Ground-state energy of a 1:2 mixture of point ions with Z = 1 and 26 in 2 dimensions

Classical point ions of the species P and Q, with charges Z = 1 and 26, fill a plane in the proportions 1:2. The pair energy is Z_i Z_j/r. A rigid background of charge density −1 neutralizes them, so a formula unit takes the area 53. Bound E₀, the infimum of the energy per formula unit PQ₂ over all periodic arrangements, with any cell.

Bounds are rounded outwards (lower ones down, upper ones up). Gaps and other differences come from the printed bounds.

Write 1/r = ∫ exp(−τr²) dτ/√(πτ). Each Gaussian is nonnegative and so is its transform, so it contributes at least the larger of 0 and ½[53π/τ − 1353], from the mean density and ΣZ² = 1353, before the background removes the first term. They cross at τ = (53/1353)π. Integrating gives Onsager's smearing bound, E₀ ≥ −2 × 1353 × √(53/1353) ≥ −535.6.

Neutral crystals can coexist as thick slabs, and their energies add. The table gives Ewald energies per particle. It has the pure crystals and the best compounds tried (overall or for this composition), whose free parameters are tuned within a range.
formula | structure type | if unmixed | change | value, at most
P | triangular | – | – | −1.96051
Q | triangular | – | – | −259.91441
PQ | honeycomb | −130.93746 | −0.37 | −131.30718
PQ₂ | double rows (b/a = 3.77) | −173.92978 | −0.067 | −173.99712
PQ₂ | snub square | −173.92978 | −0.0095 | −173.93923
PQ₂ | Lieb | −173.92978 | 0.40 | −173.53395
P₂Q | centred honeycomb | −87.94514 | −0.58 | −88.52527
P₂Q | double rows (b/a = 2) | −87.94514 | −0.52 | −88.46454
P₃Q | centred kagome | −66.44899 | −0.26 | −66.71374
P₄Q | squares in squares | −53.55129 | −0.57 | −54.12530
P₆Q | triangles in triangles | −38.81107 | −0.59 | −39.39862
The lowest combination with the right composition is (3/2) Q + (1/2) P₂Q, with E ≤ −522.659. Here P₂Q is p6mm with a = 5.686, Q at (0, 0), P at (1/3, 2/3).

More generally, replace each pair energy by a smooth h_ij(r) that is no larger. If the matrix of Fourier transforms ĥ_ij(k) is positive semidefinite, the sum of h over all pairs and self-pairs is a sum of squares over k, so keeping k = 0 alone gives E₀ ≥ [Σ n_i n_j ∫(h_ij − v_ij)/53 − Σ n_i h_ii(0)]/2, where n = 1, 2 and v_ij is the true pair energy. A semidefinite program takes h_ij as a Gaussian-smoothed pair energy plus a polynomial in r² times a Gaussian, and interval arithmetic verifies it. Its dual is the relaxed optimum, a set of neighbour shells (uncertified, and counted only above 0.02 neighbours) that no crystal need have. The table has the nearest shell of each kind of pair. Gaps are relative to the size of the upper bound.
method | P around P | Q around P | Q around Q | lower bound | gap | seconds (per Gaussian width)
Gaussians | – | – | – | −535.6 | 2.5% | –
degree 3 | 4.38 at 2.03 | 3.69 at 3.72 | 6.22 at 5.56 | −523.445 | 0.15% | 0.2
degree 7 | 1.2 at 4.25 | 3.43 at 3.45 | 5.91 at 5.51 | −522.828 | 0.032% | 0.3
degree 15 | 2.22 at 6.32 | 3.35 at 3.42 | 5.9 at 5.51 | −522.798 | 0.027% | 0.6
degree 25 | 1.21 at 6.34 | 3.35 at 3.42 | 5.9 at 5.51 | −522.797 | 0.026% | 1.4
So −522.797 ≤ E₀ ≤ −522.659. For comparison, Q has 6 Q around Q at 5.48; P₂Q has 3 P around P at 3.28, 3 Q around P at 3.28 and 6 Q around Q at 5.69.

Do the species mix? For one species with Z = 1 at density 1, the same method proves an energy ε of at least −1.9605158 per particle. By scaling, a fully separated state, whatever its crystals, has E ≥ Σ n Z^(3/2) ε ≥ −521.790, and the pure crystals above give E ≤ −521.789. The combination above is lower, so mixing saves between 0.869 and 1.008 per formula unit.